Lowest level of a quantum-well structure with 200 meV barriers

In this cross-section the outer rectangles reach to infinity. The inner columns are 3, 5 and 4 nm wide, and the inner rows, from the top, 8 and 3 nm high.

  1    2    3    4    5
  6   [7]   8   [9]  10
 11  [12] [13] [14] [15]
 16   17   18   19   20

Brackets mark the well material, with V = 0 and effective mass m = 0.1. Elsewhere V = 200 meV and m = 0.1. Bound the lowest level E of −∇·c∇ + V in the plane, where c = (38.1/m) meV·nm², and its binding energy below the continuum of the quantum wells. Where is the coarse lower bound's slack?

Bounds, including those on the binding energy, are rounded outwards (lower ones down, upper ones up). Gaps and binding energies come from the printed bounds.

In meV and nm, c = 381.0 throughout. Motion along any one column or row costs at least that line's one-dimensional lowest level ε.

line | well widths | ε ≥
column 1, 6, 11, 16 | no well | 200
column 2, 7, 12, 17 | 11 nm | 19.7
column 3, 8, 13, 18 | 3 nm | 101.9
column 4, 9, 14, 19 | 11 nm | 19.7
column 5, 10, 15, 20 | 3 nm | 101.9
row 1, 2, 3, 4, 5 | no well | 200
row 6, 7, 8, 9, 10 | 3 nm and 4 nm | 76.8
row 11, 12, 13, 14, 15 | unbounded | 0
row 16, 17, 18, 19, 20 | no well | 200

The outermost lines put the continuum's edge between 101.917 and 101.918. With ε as the potential along the other axis, and c throughout, the adiabatic bound is E ≥ 66.0 by columns and 69.9 by rows. Hard walls around a 4×11 nm rectangle give E ≤ 381.0×137π²/1936 ≤ 266.1, too high to show binding.

Hersch's method gives each shared border its own number p, and adds p∫ψ² over that border to the energy on one side and −p∫ψ² on the other, which changes nothing in total. Each rectangle then separates into intervals with these Robin coefficients at their ends (c∂ψ/∂n + pψ = 0), and E is at least the lowest rectangle's level. The table gives each interval's two coefficients and its ground state, with rounded constants and coordinates measured within the rectangle, and adds up the exact levels, each rounded down.

rectangle | x ends: ground state | y ends: ground state | level ≥
1 | (open, −98): exp(0.257x) | (−192, open): exp(−0.504y) | 200 − 25.3 − 96.8 = 77.9
2 | (98, 34): cos(0.318x − 0.68) | (−248, open): exp(−0.651y) | 200 + 38.5 − 161.5 = 77.0
3 | (−34, −166): cosh(0.450x − 0.20) | (−132, open): exp(−0.346y) | 200 − 77.3 − 45.8 = 76.9
4 | (166, 180): cos(0.415x − 0.81) | (−268, open): exp(−0.703y) | 200 + 65.6 − 188.6 = 77.0
5 | (−180, open): exp(−0.472x) | (−118, open): exp(−0.310y) | 200 − 85.1 − 36.6 = 78.3
6 | (open, −224): exp(0.588x) | (−2, 192): sin(0.155(8−y) + 0.30) | 200 − 131.7 + 9.1 = 77.4
7 | (224, 92): cos(0.462x − 0.90) | (−52, 248): sinh(0.103(8−y) + 0.16) | 81.3 − 4.1 = 77.2
8 | (−92, −184): cosh(0.502x − 0.52) | (−102, 132): sinh(0.267(8−y) + 1.0) | 200 − 95.9 − 27.2 = 76.9
9 | (184, 182): cos(0.424x − 0.85) | (−10, 268): sin(0.148(8−y) + 0.21) | 68.4 + 8.3 = 76.7
10 | (−182, open): exp(−0.478x) | (−116, 118): sinh(0.304(8−y) + 2.4) | 200 − 87.0 − 35.4 = 77.6
11 | (open, −244): exp(0.640x) | (136, 2): cos(0.298y − 0.88) | 200 − 156.3 + 33.7 = 77.4
12 | (244, −64): sin(0.183x + 0.28) | (208, 52): cos(0.414y − 0.92) | 12.8 + 65.2 = 78.0
13 | (64, −54): sinh(0.133x + 1.1) | (220, 102): cos(0.469y − 0.89) | −6.8 + 83.8 = 77.0
14 | (54, 60): cos(0.261x − 0.50) | (230, 10): sin(0.366y + 0.54) | 25.8 + 50.9 = 76.7
15 | (−60, open): exp(−0.157x) | (212, 116): cos(0.477y − 0.86) | −9.5 + 86.6 = 77.1
16 | (open, −168): exp(0.441x) | (open, −136): exp(0.357y) | 200 − 74.1 − 48.6 = 77.3
17 | (168, −86): sinh(0.151x + 0.36) | (open, −208): exp(0.546y) | 200 − 8.8 − 113.6 = 77.6
18 | (86, −26): sin(0.113x + 0.46) | (open, −220): exp(0.577y) | 200 + 4.8 − 127.1 = 77.7
19 | (26, 42): cos(0.204x − 0.32) | (open, −230): exp(0.604y) | 200 + 15.9 − 138.9 = 77.0
20 | (−42, open): exp(−0.110x) | (open, −212): exp(0.556y) | 200 − 4.7 − 118.0 = 77.3

Hence E ≥ 76.7, set by rectangles 9 and 14. Subdividing tightens this. Each row below uses the optimal p on its grid for the lower bound, and Rayleigh–Ritz with piecewise biquadratic functions for the upper one. Those end in exponential tails.

parts per inner side | per open side | numbers p | lower | upper | gap/binding | time
1 | 1 | 31 | 77.03 | 81.19 | 18% | 8 ms
2 | 2 | 142 | 78.07 | 79.10 | 4.5% | 30 ms
4 | 4 | 604 | 78.57 | 78.83 | 1.1% | 60 ms
8 | 8 | 2488 | 78.740 | 78.805 | 0.28% | 0.3 s
16 | 17 | 10676 | 78.786 | 78.803 | 0.074% | 1.7 s

It binds by 23.114 to 23.132 meV (the table divides by the first), where the adiabatic bound allows 32.1 and the certificate 25.3.

With undivided rectangles, the best p makes all 20 levels equal, and their Lagrange multipliers act as probabilities. On the best trial state the 20 inequalities have a total slack of 78.803 − 77.03 ≈ 1.8. The shares, uncertified, are:

rectangle | multiplier | trial probability | slack
9 | 37.4% | 36.7% | 11.9%
14 | 19.5% | 21.6% | 6.8%
13 | 10.8% | 10.5% | 7.2%
15 | 11.9% | 9.4% | 14.9%
8 | 6.0% | 6.8% | 20.3%
10 | 5.4% | 5.8% | 31.9%
19 | 2.0% | 2.3% | 0.1%
7 | 1.5% | 1.6% | 1.9%
12 | 1.4% | 1.5% | 1.2%
18 | 1.5% | 1.5% | 0.3%
20 | 1.8% | 1.4% | 1.8%
5 | <0.1% | <0.1% | 0.6%
the other eight together | 0.8% | 0.9% | 1.1%